Twelve spin-polarized electrons on Haldane's sphere at 2l = 40 with Coulomb repulsion

N = 12 spin-polarized electrons share the 41 orbitals of one Landau level on a sphere, a finite shell with l = 20. That is the value 2l = (7/2) N − 2 of Jain's ν = 2/7 state. With n_m the number of pairs of angular momentum 2l − m (m odd), and Haldane's pseudopotentials V_m as coefficients,
H = 0.4563 n₁ + 0.2888 n₃ + 0.2304 n₅ + 0.1987 n₇ + 0.1784 n₉ + 0.164 n₁₁ + 0.1534 n₁₃ + 0.1451 n₁₅ + 0.1385 n₁₇ + 0.1332 n₁₉ + 0.1289 n₂₁ + 0.1253 n₂₃ + 0.1224 n₂₅ + 0.1199 n₂₇ + 0.118 n₂₉ + 0.1164 n₃₁ + 0.1151 n₃₃ + 0.1142 n₃₅ + 0.1136 n₃₇ + 0.1133 n₃₉.
These are the rounded values for 1/r (in units of e²/εℓ) in the n = 0 Landau level, with r the chord in magnetic lengths ℓ and radius √20. There is no neutralizing background. Bound the ground-state energy E.

Bounds are rounded outwards (lower ones down, upper ones up), and the certificate's constant down. Gaps come from the printed numbers.

The 20 numbers n_m ≥ 0 sum to 66. Spread evenly over the pair states they give 13.027, the mean energy of all 7.9×10⁹ states. The occupations 10000000011111000000000000011111000000001 of the L_z orbitals give E ≤ 11.845. An unrestricted determinant (0.4 s) gives E ≤ 11.563. Gaps to the best upper bound are given as shares of the 1.464 gained below that mean.

Minimizing ⟨H⟩ over mean n_m, under conditions that every state obeys, bounds E from below. The rank-k density multipole has the square G_k = 12 + 2 Σ R_k(m) n_m ≥ 0, where the 6j symbol in R_k(m) = 41(−1)^m{20 20 40−m; 20 20 k} makes it a polynomial in x = (40 − m)(41 − m)/840 − 1: R₁ = x, R₂ = (840 x² + x − 280)/559.
With G₁ alone, the minimum 10.171 has n₁₁ = 84/19 and n₁₃ ≈ 61.58, where R₁ ≈ 0.036, −0.100 and G₁ = 0. Dually, with rounded multipliers, every V_m ≥ 0.1612 + 0.0781 R₁, and Σ R_k n_m ≥ −6, so E ≥ 66·0.1612 − 6·0.0781 ≥ 10.170.
With G₁ and G₂ alone, the minimum 10.851 has n₇ ≈ 5.81, n₉ ≈ 44.20 and n₃₉ ≈ 15.99, where R₂ ≈ −0.331, −0.451, 0.993 and G₁ = G₂ = 0. Dually, again with rounded multipliers, every V_m ≥ 0.1771 + 0.1017 R₁ + 0.0379 R₂, so E ≥ 66·0.1771 − 6·0.1396 ≥ 10.851.
With G₁, …, G₃ alone, the minimum 11.186 has n₅ ≈ 9.80, n₇ ≈ 25.86, n₂₃ ≈ 26.70 and n₂₅ ≈ 3.65, where R₃ ≈ −0.439, −0.413, 0.314, 0.163 and G₁ = G₂ = G₃ = 0.
With G₁, …, G₄ alone, the minimum 11.253 has n₅ ≈ 18.01, n₇ ≈ 12.85, n₁₉ ≈ 26.39, n₂₁ ≈ 2.86 and n₃₉ ≈ 5.89, where R₄ ≈ −0.300, −0.0005, −0.202, −0.355, 0.976 and G₁ = G₂ = G₃ = G₄ = 0.
Each row gives the bound, and the multipole that its minimum violates most, both from unrounded n_m.
conditions | E ≥ | gap | worst multipole | time
G_k, k ≤ 1 | 10.171 | 95% | G₂ = −52 | 2 ms
G_k, k ≤ 2 | 10.851 | 49% | G₃ = −47 | 2 ms
G_k, k ≤ 3 | 11.186 | 26% | G₄ = −20 | 3 ms
G_k, k ≤ 4 | 11.253 | 21% | G₂₁ = −11 | 4 ms
G_k, k ≤ 5 | 11.253 | 21% | G₂₁ = −11 | 5 ms
G_k, k ≤ 6 | 11.253 | 21% | G₂₁ = −11 | 5 ms
G_k, k ≤ 8 | 11.253 | 21% | G₂₁ = −11 | 7 ms
G_k, k ≤ 10 | 11.253 | 21% | G₂₁ = −11 | 8 ms
G_k, k ≤ 12 | 11.254 | 21% | G₂₀ = −8.8 | 10 ms
G_k, k ≤ 16 | 11.254 | 21% | G₂₀ = −8.8 | 30 ms
G_k, k ≤ 20 | 11.254 | 21% | G₂₁ = −3.0 | 60 ms
G_k, k ≤ 28 | 11.255 | 21% | G₃₄ = −0.70 | 0.2 s
G_k, k ≤ 40 | 11.255 | 21% | all ≥ 0 | 0.4 s
Onsager's choice, subtracting the potential's own multipole expansion, gives 8.459 (gap 212%).

A rounded certificate for the full linear program subtracts
0.06243 G₁ + 0.03417 G₂ + 0.0145 G₃ + 0.00365 G₄ + 0.00017 G₂₀ + 0.00006 G₂₁ + 0.00015 G₃₄
from H, leaving the constant −1.38156 and pair energies ≥ 0.19146. So E ≥ 66·0.19146 − 1.38156 ≥ 11.254. The best trial state's excess of 0.309 over that sits, by unrounded values, in n₁ (27%), n₃ (19%), G₂ (18%), G₃ (14%), G₁ (12%) and G₄ (6%), with the other 4% in smaller terms. The unrounded certificate, which isn't printed, proves the stronger 11.255.

For cubic O, O†O + OO† has no three-body part, so it constrains the n_m too. Its positivity for O = a†a†a† (T1: 55 blocks up to 7×7, 0.1 s) leaves the bound as it is. Adding O = a†a†a (T2: 59 blocks up to 20×20, 0.7 s) gives 11.349 (gap 15%). In all, 11.349 ≤ E ≤ 11.563, with the lower bound from the run with T2, whose own certificate isn't printed.

The mean n_m for m ≤ 19 at each optimum, and the structure factor from all the unrounded n_m (uncertified):
m | x | spread evenly | linear program | + T1, T2 | best trial
1 | 0.86 | 6.36 | 0 | 0.00 | 0.78
3 | 0.67 | 6.04 | 0 | 4.06 | 5.24
5 | 0.50 | 5.71 | 18.31 | 12.94 | 9.93
7 | 0.34 | 5.39 | 12.25 | 7.14 | 8.57
9 | 0.18 | 5.07 | 0 | 3.88 | 4.21
11 | 0.04 | 4.75 | 0 | 3.06 | 1.86
13 | −0.10 | 4.43 | 0 | 2.95 | 2.18
15 | −0.23 | 4.10 | 0 | 4.10 | 3.98
17 | −0.34 | 3.78 | 6.32 | 4.90 | 5.78
19 | −0.45 | 3.46 | 15.38 | 5.24 | 6.29
G_k/12 for k = 1, …, 12, linear program: 0, 0, 0, 0, 0.21, 4.67, 0.28, 0.33, 0.32, 1.07, 0.05, 2.58.
+ T1, T2: 0.00, 0.02, 0.08, 0.27, 0.94, 2.17, 1.25, 0.87, 0.75, 0.78, 0.93, 1.14.
Best trial: 0.05, 0.14, 0.25, 0.39, 0.52, 2.53, 0.74, 0.82, 0.88, 1.02, 0.93, 1.01.

Adding ⟨H⟩ ≤ 11.564 (just above the upper bound) and extremizing each quantity proves that every ground state has ⟨n₁⟩ ≤ 2.28, ⟨n₃⟩ ≤ 12.79, 2.43 ≤ ⟨G₆⟩ ≤ 40.03 and G₁ ≤ 3.17. As L(L + 1) = 420 G₁, its angular momentum is L ≤ 35, out of a possible 174.